Bounds on the lowest ²B₁ and ⁴A₂ levels of He₂H₃⁴⁺ (trigonal bipyramid, R = 1.5 bohr)

Three electrons move in the continuum around fixed nuclei: H(1) and H(2) are the poles of a trigonal bipyramid with every edge R, and He(1), He(2) and H(3) go round its equator, where R = 1.5. In atomic units Ĥ = h₁ + h₂ + h₃ + 1/r₁₂ + 1/r₁₃ + 1/r₂₃, with h = −∇²/2 − 1/r_H(1) − 1/r_H(2) − 2/r_He(1) − 2/r_He(2) − 1/r_H(3). Energies omit the nuclear repulsion, 2·1/1.5 + 6·2/1.5 + 4/1.5 + 1/2.449 ≈ 12.408. The point group is C2v, with H(1) at (0, 1.22, 0.12), He(1) at (0.75, 0, −0.31) and H(3) at (0, 0, 0.99) and the others placed by symmetry. In each of the sectors ²B₁ (transforming like x) and ⁴A₂ (transforming like xy), the levels are E₀ ≤ E₁ ≤ …, with each multiplet counted once. Enclose E₀.

Bounds are rounded outwards (lower ones and ρ down, upper ones up). Percentage gaps come from the printed numbers.

The simplest bound unites the centres. With the hydrogen-like g_A = −∇²/2 − 7/r_A, h = (1/7)g_H(1) + (1/7)g_H(2) + (2/7)g_He(1) + (2/7)g_He(2) + (1/7)g_H(3), so dropping the repulsion and filling each g's shells gives at least −55.125 for doublets (1s² 2s) and −36.75 for quartets (1s 2s 2p). The states of h below −1.13 are counted by the eigenvalues above 1 of its Birman–Schwinger kernel. Expanding that in 1925 Sturmians, with a bound on the rest, shows that eigenvalue number 30 is at most 0.956, so there are only 29: 12×a₁ + 7×b₁ + 7×b₂ + 3×a₂. Gaussian orbitals |i⟩ approximate those, and 4×a₁ + 2×b₂ + 2×b₁ + a₂ more allow for correlation. Bounds on their residuals prove h ≥ Σ eᵢ|i⟩⟨i| − 1.13(1 − P), where P projects on all 38. These are the main ones used below, with their radius about the centre of charge, their mean inverse distance from each kind of centre (which shows where they sit) and their e:

orbital | √⟨r²⟩ | ⟨1/r_H(1)⟩ | ⟨1/r_He(1)⟩ | ⟨1/r_H(3)⟩ | e
1a₁ | 0.944 | 0.75 | 1.33 | 0.81 | −5.849
1b₁ | 1.13 | 0.65 | 1.48 | 0.67 | −4.738
1b₂ | 1.38 | 0.99 | 0.74 | 0.69 | −3.881
2a₁ | 1.31 | 0.69 | 0.82 | 1.28 | −3.868
2b₁ | 1.9 | 0.53 | 0.66 | 0.69 | −2.479
2b₂ | 2.0 | 0.60 | 0.57 | 0.59 | −2.345
3b₁ | 2.4 | 0.43 | 0.60 | 0.42 | −2.159
3b₂ | 2.7 | 0.50 | 0.45 | 0.43 | −1.970

Without repulsion a configuration has its bare energy, the sum of its e. Bazley's projection restores part of the repulsion: by Cauchy–Schwarz, 1/r₁₂ is at least the operator that is (Q r₁₂ Q)⁻¹ on a set Q of orbital pairs and 0 elsewhere. One use of it is to split Ĥ into pairs, as half the sum of hᵢ + hⱼ + 2/rᵢⱼ. Each term is then above −9.274 (³B₁) as a triplet and −9.905 (¹A₁) as a singlet. That gives (3/4)(−9.274 − 9.905) ≥ −14.385 for doublets, which have on average 3/2 pairs of each kind, and (3/2)(−9.274) ≥ −13.911 for quartets, whose three pairs are all triplets. With the three projected repulsions kept together, a state with an electron outside P is only known to lie above the other two electrons' bound plus that electron's −1.13. That is a ceiling on the bounds, at −10.749 − 1.13 = −11.879 for doublets and −9.918 − 1.13 = −11.048 for quartets. With all pairs in Q, the sectors with the lowest bounds are:

sector | lowest configuration | bare | configurations | E₀ ≥
²B₁ | (1a₁)² 1b₁ | −5.849 − 5.849 − 4.738 = −16.436 | 4569 | −13.935
²B₂ | (1a₁)² 1b₂ | −5.849 − 5.849 − 3.881 = −15.579 | 4569 | −13.315
²A₁ | (1a₁)² 2a₁ | −5.849 − 5.849 − 3.868 = −15.566 | 4856 | −13.287
²A₂ | 1a₁ 1b₁ 1b₂ | −5.849 − 4.738 − 3.881 = −14.468 | 4284 | −12.435
⁴A₂ | 1a₁ 1b₁ 1b₂ | −5.849 − 4.738 − 3.881 = −14.468 | 2068 | −12.543
⁴B₁ | 1a₁ 1b₁ 2a₁ | −5.849 − 4.738 − 3.868 = −14.455 | 2118 | −12.528
⁴B₂ | 1a₁ 1b₂ 2a₁ | −5.849 − 3.881 − 3.868 = −13.598 | 2118 | −11.750
⁴A₁ | 1a₁ 1b₁ 2b₁ | −5.849 − 4.738 − 2.479 = −13.066 | 2132 | −11.388

The next bare energies in ²B₁ are 1a₁ 1b₁ 2a₁ at −14.455, (1a₁)² 2b₁ at −14.177 and (1a₁)² 3b₁ at −13.857. The next bare energies in ⁴A₂ are 1a₁ 1b₁ 2b₂ at −12.932, 1a₁ 1b₁ 3b₂ at −12.557 and 1b₁ 1b₂ 2a₁ at −12.487. With Q limited to pairs of the lowest orbitals (25 s in all), the ceiling and the first two levels' bounds are:

orbitals | ²B₁ ceiling | E₀ ≥ | E₁ ≥ | ⁴A₂ ceiling | E₀ ≥ | E₁ ≥
2 | −11.969 | −14.143 | −13.839 | −11.100 | −13.852 | −12.489
3 | −11.962 | −14.135 | −13.839 | −11.100 | −12.674 | −12.316
4 | −11.952 | −14.121 | −13.302 | −11.100 | −12.673 | −12.316
6 | −11.928 | −14.073 | −13.278 | −11.081 | −12.644 | −12.297
9 | −11.925 | −14.055 | −12.955 | −11.077 | −12.621 | −12.293
13 | −11.918 | −14.034 | −12.451 | −11.073 | −12.597 | −11.570
29 | −11.909 | −14.009 | −12.427 | −11.065 | −12.579 | −11.303
33 | −11.890 | −13.977 | −12.411 | −11.056 | −12.564 | −11.293
38 | −11.879 | −13.935 | −12.374 | −11.048 | −12.543 | −11.276

For a normalized ψ of K symmetrized correlated Gaussians, λ = ⟨Ĥ⟩ is an upper bound and r = (Ĥ − λ)ψ is the residual. If λ < ρ ≤ E₁, then (Ĥ − E₀)(Ĥ − ρ) ≥ 0, which gives Temple's E₀ ≥ λ − ‖r‖²/(ρ − λ). Even with half its kinetic energy, h is certified to stay above −8.1. So with T the electrons' kinetic energy and any s > 0, Ĥ + c ≥ (T + s)/2 for c = 24.3 + s/2. Dividing the product by Ĥ + c discounts the residual's short wavelengths, and gives the weighted bound E₀ ≥ λ − μ(ρ + c)/(ρ − λ) for a certified μ ≥ 2⟨r|(T + s)⁻¹|r⟩. Both norms are rounded up far enough to cover the rounding of λ.

²B₁ has ρ = −12.374, s = 5 and c = 26.8:

K | λ | ‖r‖² | μ | Temple's bound | weighted bound | seconds
2 | −13.644 | 11.6 | 0.293 | −22.78 | −16.973 | 0.1
4 | −13.741 | 9.05 | 0.160 | −20.37 | −15.430 | 0.3
8 | −13.787 | 7.20 | 0.0886 | −18.89 | −14.692 | 0.8
16 | −13.825 | 3.89 | 0.0349 | −16.51 | −14.172 | 2.1
32 | −13.838 | 2.49 | 0.0122 | −15.54 | −13.959 | 7.0
64 | −13.8432 | 1.49 | 0.00375 | −14.86 | −13.8801 | 29
128 | −13.8445 | 0.787 | 0.00118 | −14.380 | −13.8561 | 140

In the last row ρ − λ = 1.4705, so the weighted bound subtracts 0.00118·14.426/1.4705 ≤ 0.0116.

⁴A₂ has ρ = −11.276, s = 5 and c = 26.8:

K | λ | ‖r‖² | μ | Temple's bound | weighted bound | seconds
2 | −12.331 | 10.1 | 0.252 | −21.91 | −16.040 | 0.2
4 | −12.435 | 6.84 | 0.107 | −18.34 | −13.869 | 0.4
8 | −12.472 | 5.14 | 0.0565 | −16.77 | −13.206 | 0.9
16 | −12.497 | 3.25 | 0.0196 | −15.16 | −12.747 | 2.5
32 | −12.5054 | 2.04 | 0.00697 | −14.17 | −12.5935 | 8.4
64 | −12.5079 | 1.08 | 0.00202 | −13.385 | −12.5334 | 39
128 | −12.50870 | 0.544 | 0.000544 | −12.951 | −12.51556 | 130

In the last row ρ − λ = 1.23270, so the weighted bound subtracts 0.000544·15.524/1.23270 ≤ 0.00686.

Here are the lower bounds together. In brackets is each one's gap to the best upper bound, relative to the ionization energy (the ion's ground energy, from a separate trial function, less this level's upper bound: −10.711 + 13.844 = 3.133 for ²B₁) and the mean electron repulsion (1.872 for ⁴A₂).

method | ²B₁ | ⁴A₂
united centres | −55.125 (1318%) | −36.75 (1295%)
bare | −16.436 (83%) | −14.468 (105%)
pairs | −14.385 (17%) | −13.911 (75%)
Bazley, 38 orbitals | −13.935 (2.9%) | −12.543 (1.8%)
Temple | −14.380 (17%) | −12.951 (24%)
weighted | −13.8561 (0.37%) | −12.51556 (0.37%)
E₀ ∈ | [−13.8561, −13.8445] | [−12.51556, −12.50870]

⁴A₂ − ²B₁ is in [1.32894, 1.34740], and the first row whose bound on ⁴A₂ proves that order is "Bazley, 38 orbitals". Adding at least 12.408 for the centres puts ²B₁ above −1.449, at least 3.398 above separated ground-state He + He⁺ + H⁺ + H⁺ + H⁺ (at most −(2 − 5/16)² − 2 ≤ −4.847, by a screened 1s² trial function). Adding at least 12.408 for the centres puts ⁴A₂ above −0.108, at least 4.392 above separated ground-state He⁺ + He⁺ + H + H⁺ + H⁺ (−2 − 2 − 1/2 = −4.5). The lowest doublet is ²B₁, as the same methods give ²B₂ ≥ −13.315, ²A₁ ≥ −13.287 and ²A₂ ≥ −12.435. With only ⁴B₁ ≥ −12.528 from Bazley's projection, this does not prove ⁴A₂ to be the lowest quartet. The last trial functions have these means, which are not bounds (Σ runs over the electrons or their pairs, and equivalent centres are averaged):

state | kinetic energy | r₁₂ | Σ1/rᵢⱼ | Σ1/r_H(1) | Σ1/r_He(1) | Σ1/r_H(3)
²B₁ | 5.725 | 1.55 | 2.401 | 2.146 | 3.845 | 2.299
⁴A₂ | 6.042 | 1.81 | 1.872 | 2.348 | 3.404 | 2.111